Certified bond orders and spin correlations of a C₁₂H₈ hydrocarbon with two squares and one hexagon in the Hubbard model

The molecule is C₁₂H₈, with the SMILES C=C1C=C2C1=CC=C1C(=C)C=C12. Its 12 carbons, numbered in that order, have one π orbital each, and the 14 bonds are 1–2–…–10, 11–12, 2–5, 4–12, 8–12 and 9–11. The Hamiltonian is H = −t Σ hᵢⱼ + U Σ nᵢ↑nᵢ↓, where hᵢⱼ = Σσ (c†ᵢσ cⱼσ + h.c.) hops along a bond. Here t = 1 and U = 2, so energies are in units of t.

Consider the lowest state of this finite lattice model with 12 π electrons and total spin S = Sᶻ = 0, or the equal mixture if there are several. We bound its expectation values of 11 local operators X, such as h₁₂, n₁↑n₁↓ and S₁·S₂. A bond's order is ⟨hᵢⱼ⟩/2.

Bounds are rounded outwards (lower ones down, upper ones up). Ratios and percentages come from the printed numbers.

The Hückel levels are ±2.564, ±2.078, ±1.320, ±1, ±0.545 and ±0.261, so 12 free electrons close a shell below a gap of 0.522. Atom by atom, the frontier orbitals are (0.28, 0.07, −0.52, −0.21, 0.25, 0.20, −0.20, −0.25, −0.07, −0.28, 0.52, 0.21) at −0.261 and (0.28, −0.07, −0.52, 0.21, 0.25, −0.20, −0.20, 0.25, −0.07, 0.28, −0.52, 0.21) at 0.261. A Lanczos vector of spin 0 over 853,776 determinants shows that the lowest singlet has ⟨H⟩ ≤ −10.5287, against −9.7449 for the best determinant found, a correlation energy of 0.7838. So that singlet's ⟨X⟩ lies between the least and greatest values over all moments that obey its ceiling on ⟨H⟩, make ⟨A†B⟩ a positive semidefinite matrix, and have ⟨A†Z⟩ = 0 for Z = Σnᵢ − 12 and the total Sᶻ and S⁺. They are also invariant under spin rotations, particle–hole conjugation and the symmetry (1↔10, 2↔9, 3↔11, 4↔12, 5↔8, 6↔7). A and B run over 1, cᵢσ, nᵢ, nᵢ↑nᵢ↓, cᵢ↑cᵢ↓ and the spins Sᵢ and the families below, together with adjoints, spin-rotated images and i ↔ j.

level | added | moments | ⟨H⟩ ≥ | room under the ceiling | room/correlation energy | seconds for all X
1 | nᵢ↓cᵢ↑ on the 12 atoms | 222 | −11.1654 | 0.6367 | 81% | 1.2
2 | Sᶻᵢcⱼ↑ + S⁻ᵢcⱼ↓ on the 14 bonds | 448 | −10.8260 | 0.2973 | 38% | 2.9
3 | Sᶻᵢcₖ↑ + S⁻ᵢcₖ↓ on the 18 pairs i, k two bonds apart; c†ᵢσ cⱼσ′ and cᵢσ cⱼσ′ on the 14 bonds; c†ⱼ↓cᵢ↑cᵢ↓ on the 14 bonds | 1796 | −10.6746 | 0.1459 | 19% | 57
4 | stationarity conditions, ⟨[H, A†B]⟩ = 0, true of any eigenstate, for A and B of the form cᵢ↑ or nᵢ↓cᵢ↑ | 1833 | −10.6713 | 0.1426 | 18% | 76

Each end of each interval on ⟨X⟩ has its own verified certificate.

X | free electrons | level 1 | level 2 | level 3 | level 4 | symmetry-averaged trial state
h₁₂ | 1.677 | [0.64, 1.90] | [0.95, 1.82] | [1.137, 1.752] | [1.244, 1.643] | 1.541
h₂₃ | 0.853 | [0.06, 1.58] | [0.30, 1.37] | [0.436, 1.199] | [0.574, 1.063] | 0.792
h₂₅ | 0.632 | [−0.08, 1.35] | [0.14, 1.13] | [0.298, 0.985] | [0.455, 0.834] | 0.615
h₃₄ | 1.276 | [0.14, 1.73] | [0.46, 1.59] | [0.681, 1.488] | [0.792, 1.364] | 1.164
h₄₅ | 0.813 | [0.02, 1.52] | [0.27, 1.33] | [0.435, 1.178] | [0.595, 1.024] | 0.804
h₁₂ − h₂₅ | 1.045 | [−0.43, 1.74] | [0.02, 1.51] | [0.295, 1.335] | [0.501, 1.124] | 0.926
n₁↑n₁↓ | 0.250 | [0.01, 0.30] | [0.049, 0.233] | [0.074, 0.205] | [0.101, 0.173] | 0.141
n₄↑n₄↓ | 0.250 | [0.04, 0.33] | [0.094, 0.267] | [0.121, 0.240] | [0.146, 0.227] | 0.187
S₁·S₂ | −0.264 | [−0.68, 0.68] | [−0.55, −0.16] | [−0.500, −0.238] | [−0.437, −0.283] | −0.395
S₁·S₃ | 0.000 | [−0.70, 0.70] | [−0.48, 0.64] | [−0.165, 0.148] | [−0.160, 0.143] | 0.058
S₂·S₅ | −0.037 | [−0.64, 0.64] | [−0.31, 0.09] | [−0.201, 0.043] | [−0.187, 0.036] | −0.058

Level 2 proves that bond 1–2 has a higher order than 2–5 and that the interaction lowers ⟨n₁↑n₁↓⟩. Level 3 proves that the interaction lowers ⟨n₄↑n₄↓⟩. Level 4 proves that the interaction lowers ⟨S₁·S₂⟩. No level proves that the spins on atoms 1 and 3 are ferromagnetically correlated, as in the trial state. Subtracting level 4's intervals of h₁₂ and h₂₅ would give [0.410, 1.188], 1.25 times as wide as bounding the difference itself. Stationarity narrows the intervals by 3% for S₁·S₃ up to 45% for n₁↑n₁↓.

A worse trial state raises the ceiling. At level 3 the interval for h₂₅ then grows like this:

ceiling raised by | room | interval | width/√room
0 | 0.1459 | [0.298, 0.985] | 1.8
0.1 | 0.2459 | [0.194, 1.084] | 1.8
0.4 | 0.5459 | [−0.029, 1.289] | 1.8
2 | 2.1459 | [−0.698, 1.807] | 1.7

From the first row to the third, the width goes as the room to the power 0.49, near the ½ expected if the least energy at fixed ⟨X⟩ is quadratic in ⟨X⟩.